The magnetization curve of the spin-(1, ½, ½, 1) Heisenberg chain of linked tetrahedra

Each cell n ∈ ℤ has spins aₙ, bₙ, cₙ and dₙ of lengths 1, ½, ½ and 1 (ħ = 1), and

H = H₀ − h Sᶻ_total, with H₀ = Σₙ [aₙ·bₙ + aₙ·cₙ + aₙ·dₙ + bₙ·cₙ + bₙ·dₙ + cₙ·dₙ + dₙ·aₙ₊₁].

Bound M, the ground state's Sᶻ per cell, for h ≥ 0.

Bounds on energies, M and h are rounded outwards (lower ones down, upper ones up). Widths come from the printed bounds.

Let e(h) be the ground-state energy per cell. At h = 2.4, the translates of

K = a₂·b₂ + a₂·c₂ + a₂·d₂ + b₂·c₂ + b₂·d₂ + c₂·d₂ + 0.5 d₁·a₂ + 0.5 d₂·a₃ − 2 aᶻ₂ − 0.4 aᶻ₃ − 2.4 bᶻ₂ − 2.4 cᶻ₂ − 0.25 dᶻ₁ − 2.15 dᶻ₂

add up to H. The lowest sectors of K begin at −4.893 for total Sᶻ = 0 (70 states), −5.439 for 1 (61), −5.4873 for 2 (40) and −5.294 for 3 (19). So e(2.4) ≥ −5.488.

Below, L ≤ e comes in the same way from clusters of up to nine spins, with optimized weights. These are separate certificates, which are not printed, and L(2.4) = −5.413 improves on the bound from K. A matrix-product state with ⟨H₀⟩ ≤ ε and magnetization m (both rounded safely) gives e ≤ U = ε − hm, rounded up. Reversing all spins shows that M ≥ 0 for h > 0. A ground state at h is a trial state at h′, so (h′ − h)M ≤ U(h) − L(h′), and the best h′ on each side gives the last column. A cluster certificate proves M = 3 for h > 5.001.

h | ε | m | U | L | proved M
0 | −3.5528 | 0 | −3.5528 | −3.624 | within ±0.25
0.4 | −3.5528 | 0 | −3.5528 | −3.65 | 0 to 0.54
0.8 | −3.2466 | 0.5 | −3.6466 | −3.765 | 0.02 to 1.02
1.2 | −2.7694 | 1 | −3.9694 | −4.062 | 0.51 to 1.16
1.6 | −2.7694 | 1 | −4.3694 | −4.456 | 0.76 to 1.31
2 | −2.4392 | 1.1737 | −4.7866 | −4.896 | 0.90 to 1.51
2.4 | −1.9427 | 1.4001 | −5.3029 | −5.413 | 1.05 to 1.72
2.8 | −1.3928 | 1.6115 | −5.905 | −5.989 | 1.26 to 1.91
3.2 | −0.733 | 1.8313 | −6.5931 | −6.68 | 1.51 to 2.09
3.6 | −0.158 | 2.0034 | −7.3702 | −7.429 | 1.72 to 2.30
4 | 0.7723 | 2.2496 | −8.2261 | −8.293 | 1.99 to 2.45
4.4 | 1.6171 | 2.4508 | −9.1664 | −9.205 | 2.18 to 2.67
4.8 | 2.7201 | 2.6899 | −10.1914 | −10.231 | 2.46 to 2.90
5.2 | 4.25 | 3 | −11.35 | −11.35 | 3

The trial states stay at m ≈ 0 from h = 0 to 0.4, but with U − L up to 0.0972 there, M is held only loosely. The trial state at h = 0 has, averaged over n, ⟨aₙ·bₙ⟩ = 0.000, ⟨aₙ·cₙ⟩ = 0.000, ⟨aₙ·dₙ⟩ = −1.401, ⟨bₙ·cₙ⟩ = −0.750, ⟨bₙ·dₙ⟩ = 0.000, ⟨cₙ·dₙ⟩ = 0.000 and ⟨dₙ·aₙ₊₁⟩ = −1.401.

The trial states stay at m ≈ 1 (1/3 of saturation) from h = 1.2 to 1.6, but with U − L up to 0.0926 there, M is held only loosely. The trial state at h = 1.2 has, averaged over n, ⟨aᶻₙ⟩ = 0.689, ⟨bᶻₙ⟩ = 0.423, ⟨cᶻₙ⟩ = 0.423, ⟨dᶻₙ⟩ = −0.536, ⟨aₙ·bₙ⟩ = 0.331, ⟨aₙ·cₙ⟩ = 0.331, ⟨aₙ·dₙ⟩ = −1.003, ⟨bₙ·cₙ⟩ = 0.250, ⟨bₙ·dₙ⟩ = −0.627, ⟨cₙ·dₙ⟩ = −0.627 and ⟨dₙ·aₙ₊₁⟩ = −1.423.

At h = 1.6, the rows 1.2 and 2.4 give (−4.062 + 4.3694)/0.4 ≤ M ≤ (−4.3694 + 5.413)/0.8. That interval depends on the cluster (a run of sites in the order a₁, b₁, c₁, d₁, a₂, …) as follows. The row d₁…a₃ beats the −5.488 of K on the same cluster, because K has simple weights in place of the optimal ones.

best of up to three clusters of each length, by the sum of both L | L(1.2) | L(2.4) | M(1.6) | width, as a part of saturation | time
a₁…a₂ | −4.316 | −5.673 | 0.13 to 1.63 | 50% | 0.1 s
d₁…a₃ | −4.194 | −5.469 | 0.43 to 1.38 | 32% | 0.3 s
c₁…a₃ | −4.188 | −5.469 | 0.45 to 1.38 | 31% | 0.5 s
a₁…d₂ | −4.115 | −5.463 | 0.63 to 1.37 | 25% | 1 s
first table (up to 9 spins) | −4.062 | −5.413 | 0.76 to 1.31 | 18% | 2 s

The rounded table can't prove an exactly flat plateau, but it limits how wide one can be. A state of magnetization M has ⟨H₀⟩ ≥ L + hM for every row of the first table. To be a ground state it must lie at or below every trial energy, which is possible only between the fields listed here for chosen values of M.

M | ⟨H₀⟩ ≥ | lowest h | highest h
0 | −3.624 | 0 | (−3.2466 + 3.624)/0.5 ≤ 0.76
1 | −2.856 | (−2.856 + 3.2466)/(1 − 0.5) ≥ 0.78 | (−1.9427 + 2.856)/(1.4001 − 1) ≤ 2.29
2 | −0.229 | (−0.229 + 1.3928)/(2 − 1.6115) ≥ 2.99 | (0.7723 + 0.229)/(2.2496 − 2) ≤ 4.02